Casimir inequalities for the spin-(1, ½, ½) Heisenberg diamond chain with bonds between its nodes

Each cell n ∈ ℤ has spins aₙ, bₙ and cₙ of lengths 1, ½ and ½ (ħ = 1), and

H = Σₙ [−4 (aₙ·bₙ + aₙ·cₙ + bₙ·aₙ₊₁ + cₙ·aₙ₊₁) + bₙ·cₙ + 4 aₙ·aₙ₊₁].

Bound the ground-state energy per cell, e, in exact rationals by adding angular momenta.

Bounds and percentage ranges are rounded outwards (lower ends down, upper ends up), but a fraction's decimal after ≈ is rounded to the nearest. The gap and percentages come from the printed bounds.

Averaged over n, let x = ⟨aₙ·bₙ + aₙ·cₙ + bₙ·aₙ₊₁ + cₙ·aₙ₊₁⟩/4, y = ⟨bₙ·cₙ⟩ and z = ⟨aₙ·aₙ₊₁⟩, so that e = −16x + y + 4z. A block here is two groups of spins, with one coupling inside each and one between them. The pairs in a group of total length A add up to [A(A + 1) − Σs(s + 1)]/2, and groups of lengths A ≥ B have a scalar product in [−B(A + 1), AB]. A block's lowest level, averaged over its images under the lattice's symmetries, is a linear inequality on the means, and a linear program combines these.

Single bonds give x ≤ 1/2, y ≥ −3/4 and z ≥ −2, so e ≥ −8 − 3/4 − 8 = −67/4 = −16.75.

Blocks of three spins:
- With b₁ + c₁ of length 0 or 1, −a₁·(b₁ + c₁) + b₁·c₁ is at least 0 − 3/4 = −3/4 or −1 + 1/4 = −3/4, so −2x + y ≥ −3/4 (the last optimum had −7/4).
- With a₁ + a₂ of length 0, 1 or 2, −2 b₁·(a₁ + a₂) + a₁·a₂ is at least 0 − 2 = −2, −1 − 1 = −2 or −2 + 1 = −1, so −4x + z ≥ −2 (was −4).
- a₂·(a₁ + a₃) ≥ −1×(2 + 1), so z ≥ −3/2 (was −2).
Then e = (−2x + y) + (7/2)(−4x + z) + (1/2)z ≥ −3/4 − 7 − 3/4 = −17/2 = −8.5. An optimal point is x = 1/8, y = −1/2, z = −3/2.

Blocks of four spins:
- With a₁ + a₂ and b₁ + c₁ of lengths (0, 0), (0, 1), (1, 0), (1, 1), (2, 0) or (2, 1), −2 (a₁ + a₂)·(b₁ + c₁) + a₁·a₂ + b₁·c₁ is at least −11/4, −7/4, −7/4, −11/4, 1/4 or −11/4, so −8x + y + z ≥ −11/4 (was −3).
Then e = (−8x + y + z) + 2(−4x + z) + z ≥ −11/4 − 4 − 3/2 = −33/4 = −8.25. An optimal point is x = 1/8, y = −1/4, z = −3/2. Such blocks of five or six gain nothing in x, y and z alone.

All two-group blocks of up to six among seven consecutive spins (ordered a₁, b₁, c₁, a₂, …), with 9 unknowns, stay at −33/4.

From above, take products of blocks in which two groups at full length are coupled to their least total spin. The projection theorem gives the moments, and a bond between blocks has their product. Periods of 1, 2 and 3 cells were searched.
- Single spins, repeated every two cells: point a₁, b₁, b₂ up and c₁, a₂, c₂ down. Then x = (4×1/2 − 4×1/2)/8 = 0, y = −1/4 and z = −1, so e ≤ −17/4 = −4.25.
- Pairs, repeated every three cells: couple a₂ with a₃ to a singlet, so that ⟨a₂·a₃⟩ = −2; couple b₂ with c₂ to a singlet, so that ⟨b₂·c₂⟩ = −3/4; point a₁, b₁, c₁, b₃, c₃ up. Then x = (4×1/2 + 8×0)/12 = 1/6, y = (2×1/4 − 3/4)/3 = −1/12 and z = (2×0 − 2)/3 = −2/3, so e ≤ −65/12 ≈ −5.4167.
- Up to four spins, repeated every two cells: couple b₁ with c₁ to a singlet, so that ⟨b₁·c₁⟩ = −3/4; couple c₂ + a₃ (spin 3/2) with a₄ + b₄ (spin 3/2) to a singlet, so that, for example, ⟨c₂·b₄⟩ = −5/12, ⟨a₃·a₄⟩ = −5/3 and ⟨c₂·a₄⟩ = −5/6. Then x = (6×0 + 2×1/2)/8 = 1/8, y = (−3/4 + 0)/2 = −3/8 and z = (−5/3 + 0)/2 = −5/6, so e ≤ −137/24 ≈ −5.7083.

Numerically, weighted clusters of 10 spins certify e ≥ −7.206 (2 s for the best cluster tried), and a matrix-product state of bond dimension 32 certifies e ≤ −6.907 (2 s). The gap between the rational bounds −33/4 and −137/24 is 2.54, about 37% of |e| ≈ 6.907. By the numerical bounds, the rational lower bound's own error is 41 to 53% of that gap.

The matrix-product state has x = 0.194, y = 0.250 and z = −1.013 (uncertified). Its excess over −33/4 is the sum of each inequality's slack times its multiplier:

inequality | slack | multiplier | product
−8x + y + z ≥ −11/4 | 0.435 | 1 | 0.435
−4x + z ≥ −2 | 0.211 | 2 | 0.422
z ≥ −3/2 | 0.487 | 1 | 0.487

These products, from the rounded means, add up to 1.344.

With coupling J on the z bonds, e = −16x + y + Jz. Other blocks then matter too:
- b₁·c₁ ≤ ½×½, so y ≤ 1/4.

J | optimal x, y, z | e ≥
0 to 2 | 1/2, 1/4, 1 | −31/4 + J
2 to 3 | 1/4, 1/4, −1 | −15/4 − J
3 to 16 | 1/8, −1/4, −3/2 | −9/4 − (3/2)J